Local energies for Rydberg atoms with blockade on a ring of nine sites

The bonds ⟨ij⟩ are 1–2, 1–9, 2–3, 3–4, 4–5, 5–6, 6–7, 7–8, 8–9. Each atom is 0 or 1 (excited, at energy δ), and bonded atoms are never both excited. Each allowed flip has amplitude −g. Enclose the lowest eigenvalue E₀ for
  (a) g = 3; δ = −2
  (b) g = 1; δ = 2

Bounds are rounded outwards (lower ones down, upper ones up). Percentages come from the rounded numbers as printed.

(a) No off-diagonal element is positive, so by Perron–Frobenius some ground state is nonnegative and has every symmetry. Up to the site permutations (1 2 3 4 5 6 7 8 9) and (1 2)(3 9)(4 8)(5 7), the amplitudes (with their weights) are ψ₁ on 000000000 (1), ψ₂ on 100000000 (9), ψ₃ on 101000000 (9), ψ₄ on 100100000 (9), ψ₅ on 100010000 (9), ψ₆ on 101010000 (9), ψ₇ on 101001000 (18), ψ₈ on 100100100 (3), ψ₉ on 101010100 (9). The weight w counts the configurations that share an amplitude. H is symmetric for the squared norm Σ wψ², and ⟨H⟩ = Σ wψ(Hψ)/Σ wψ². On the amplitudes, H acts as
  (Hψ)₁ = −27ψ₂
  (Hψ)₂ = −3ψ₁ − 2ψ₂ − 6ψ₃ − 6ψ₄ − 6ψ₅
  (Hψ)₃ = −6ψ₂ − 4ψ₃ − 6ψ₆ − 6ψ₇
  (Hψ)₄ = −6ψ₂ − 4ψ₄ − 6ψ₇ − 3ψ₈
  (Hψ)₅ = −6ψ₂ − 4ψ₅ − 3ψ₆ − 6ψ₇
  (Hψ)₆ = −6ψ₃ − 3ψ₅ − 6ψ₆ − 6ψ₉
  (Hψ)₇ = −3ψ₃ − 3ψ₄ − 3ψ₅ − 6ψ₇ − 3ψ₉
  (Hψ)₈ = −9ψ₄ − 6ψ₈
  (Hψ)₉ = −6ψ₆ − 6ψ₇ − 8ψ₉
The row sums are −27, −23, −22, −19, −19, −21, −18, −15, −20, so E₀ ≥ −27 (Gershgorin).

For any positive ψ, the lowest level is a weighted average of the entry-by-entry ratios Hψ/ψ, as the overlap of ψ with that nonnegative ground state shows. So the least ratio is a lower bound (Barta), while ⟨H⟩ is an upper bound. ψ = (5, 4, 4, 3, 3, 4, 3, 2, 3) gives Hψ = (−108, −83, −82, −60, −66, −75, −57, −39, −66), with ratios −21.6, −20.75, −20.5, −20, −22, −18.75, −19, −19.5, −22. The least gives E₀ ≥ −22, and ⟨H⟩ = (−540 − 2988 − 2952 − 1620 − 1782 − 2700 − 3078 − 234 − 1782)/(25 + 144 + 144 + 81 + 81 + 144 + 162 + 12 + 81) = −8838/437 ≤ −20.2242.

ψ = (19, 14, 13, 10, 11, 12, 9, 7, 10) gives Hψ = (−378, −289, −262, −199, −218, −243, −186, −132, −206), with ratios of about −19.89, −20.64, −20.15, −19.9, −19.82, −20.25, −20.67, −18.86, −20.6. The least gives E₀ ≥ −62/3 ≥ −20.6667, and ⟨H⟩ = (−7182 − 36414 − 30654 − 17910 − 21582 − 26244 − 30132 − 2772 − 18540)/(361 + 1764 + 1521 + 900 + 1089 + 1296 + 1458 + 147 + 900) ≤ −20.2871.

Hence −20.6667 ≤ E₀ ≤ −20.2871, a gap of 3.1% of the trial energy's depth below the best unsymmetrized configuration (at −8). Numerically (uncertified) E₀ ≈ −20.2952, so the lower bound has 98% of the slack.

(b) Now
  (Hψ)₁ = −9ψ₂
  (Hψ)₂ = −ψ₁ + 2ψ₂ − 2ψ₃ − 2ψ₄ − 2ψ₅
  (Hψ)₃ = −2ψ₂ + 4ψ₃ − 2ψ₆ − 2ψ₇
  (Hψ)₄ = −2ψ₂ + 4ψ₄ − 2ψ₇ − ψ₈
  (Hψ)₅ = −2ψ₂ + 4ψ₅ − ψ₆ − 2ψ₇
  (Hψ)₆ = −2ψ₃ − ψ₅ + 6ψ₆ − 2ψ₉
  (Hψ)₇ = −ψ₃ − ψ₄ − ψ₅ + 6ψ₇ − ψ₉
  (Hψ)₈ = −3ψ₄ + 6ψ₈
  (Hψ)₉ = −2ψ₆ − 2ψ₇ + 8ψ₉
The row sums are −9, −5, −2, −1, −1, 1, 2, 3, 4, so E₀ ≥ −9.

ψ = (5, 2, 1, 1, 1, 1, 1, 1, 1) gives Hψ = (−18, −7, −4, −3, −3, 1, 2, 3, 4), with ratios −3.6, −3.5, −4, −3, −3, 1, 2, 3, 4. The least gives E₀ ≥ −4, and ⟨H⟩ = (−90 − 126 − 36 − 27 − 27 + 9 + 36 + 9 + 36)/(25 + 36 + 9 + 9 + 9 + 9 + 18 + 3 + 9) = −216/127 ≤ −1.7007.

ψ = (14, 5, 2, 2, 2, 1, 1, 1, 1) gives Hψ = (−45, −16, −6, −5, −5, −2, −1, 0, 4), with ratios of about −3.21, −3.2, −3, −2.5, −2.5, −2, −1, 0, 4. The least gives E₀ ≥ −45/14 ≥ −3.2143, and ⟨H⟩ = (−630 − 720 − 108 − 90 − 90 − 18 − 18 + 36)/(196 + 225 + 36 + 36 + 36 + 9 + 18 + 3 + 9) = −819/284 ≤ −2.8838.

Hence −3.2143 ≤ E₀ ≤ −2.8838, a gap of 11% of the trial energy's depth below the best unsymmetrized configuration (at 0). Numerically E₀ ≈ −3.0248, so the lower bound has 57% of the slack.